Random isotopes in a harmonic face-centred cubic lattice: the zero-point energy

Atoms of mass 1 on the infinite face-centred cubic lattice have one displacement x each. A site has 12 neighbours. A bond costs ½K(x_i − x_j)², with K = 1. Independently, with probability 3/4, each atom has its mass multiplied by 1/9.
Bound the quantum ground-state energy per atom, e, with ħ = 1.

Bounds and ranges, including those in percent, are rounded outwards (lower ends down, upper ends up). Gaps and other percentages come from the printed bounds.

Let ξ = 1 or 9 be the factor on an atom's inverse mass, so that ξ_k = ⟨ξᵏ⟩ = 7, 61, 547, 4921, 44287. With D the force-constant matrix in mass-weighted coordinates, e = ½ tr √D per atom. This is 1.7066 to 1.7067 if every ξ = 1, and 5.1198 to 5.1199 if every ξ = 9. It is jointly concave in the ξ's and, as a trace norm, jointly convex in their square roots. By Jensen's inequality, the uniform crystal with ξ = 7 gives e ≤ 4.516, and that with ξ = 25/4 = ⟨√ξ⟩² gives e ≥ 4.266. The latter is also the energy of two pure domains, up to rounding.

At most μ₀ = 1 mode per atom can have ω > 0. The moments μ_k = tr Dᵏ per atom are sums over closed walks on the atoms. Staying has the weight 12/m, and stepping along a bond −K/m. Using one atom j times brings a factor ξ_j:
μ₁ = 12ξ₁ = 84
μ₂ = 144ξ₂ + 12ξ₁² = 9372
μ₃ = 1728ξ₃ + 432ξ₁ξ₂ − 48ξ₁³ = 1113216
μ₄ = 20736ξ₄ + 6912ξ₁ξ₃ + 3468ξ₂² − 2040ξ₁²ξ₂ + 264ξ₁⁴ = 135948636
μ₅ = 248832ξ₅ + 103680ξ₁ξ₄ + 104400ξ₂ξ₃ − 26640ξ₁²ξ₃ − 26880ξ₁ξ₂² + 13440ξ₁³ξ₂ − 1680ξ₁⁵ = 16913796624

Now 2e sums ω over the modes, and μ_k sums ω²ᵏ. By Hölder's inequality, e ≤ ½√(μ₀μ₁) ≤ 4.5826 and e ≥ ½√(μ₁³/μ₂) ≥ 3.9762. Polynomials that are nonnegative for ω ≥ 0 and have no odd power beyond ω, summed over the modes, do better:
(ω − 5)²(ω − 11)²(ω² + 32ω + 311) = ω⁶ − 347ω⁴ + 60531ω² − 450560ω + 940775 ≥ 0, so 901120e ≤ 940775μ₀ + 60531μ₁ − 347μ₂ + μ₃, or e ≤ 4.3130.
ω(ω − 7)²(ω − 11)²(401ω³ + 14436ω² + 185749ω + 898128) = 401ω⁸ − 142269ω⁶ + 18816351ω⁴ − 1388304995ω² + 5325000912ω ≥ 0, so 10650001824e ≥ 1388304995μ₁ − 18816351μ₂ + 142269μ₃ − 401μ₄, or e ≥ 4.1438.

Such polynomials with n double roots need the moments up to μ_2n, and the best roots are Gauss nodes. The moments are exact, from an expansion in the fluctuations of ξ with the listed number of terms.
n | μ_2n/μ_(2n−1) | terms | e ≥ | e ≤ | gap/upper bound | seconds from n − 1 to n
2 | 122 | 782 | 4.145 | 4.312 | 3.9% | 0.003
3 | 126 | 11566 | 4.229 | 4.280 | 1.2% | 0.01
4 | 129 | 157364 | 4.2608 | 4.2752 | 0.34% | 0.2
5 | 131 | 2070388 | 4.2674 | 4.2741 | 0.16% | 5
In all, 4.2674 ≤ e ≤ 4.2741.

The random mixture lies 0.01% to 0.18% above two pure domains, so zero-point motion strictly favours demixing. At other probabilities, with n = 4 or the domains for the lower bound:
probability | μ₁ | μ₂ | e ≥ | e ≤ | excess over domains
0.1 | 21.6 | 1334.88 | 2.0479 (domains) | 2.0529 | at most 0.25%
0.25 | 36 | 3132 | 2.5599 (domains) | 2.5699 | at most 0.40%
0.5 | 60 | 6204 | 3.4132 (domains) | 3.4252 | at most 0.36%
0.9 | 98.4 | 11318.88 | 4.7784 (domains) | 4.7833 | at most 0.11%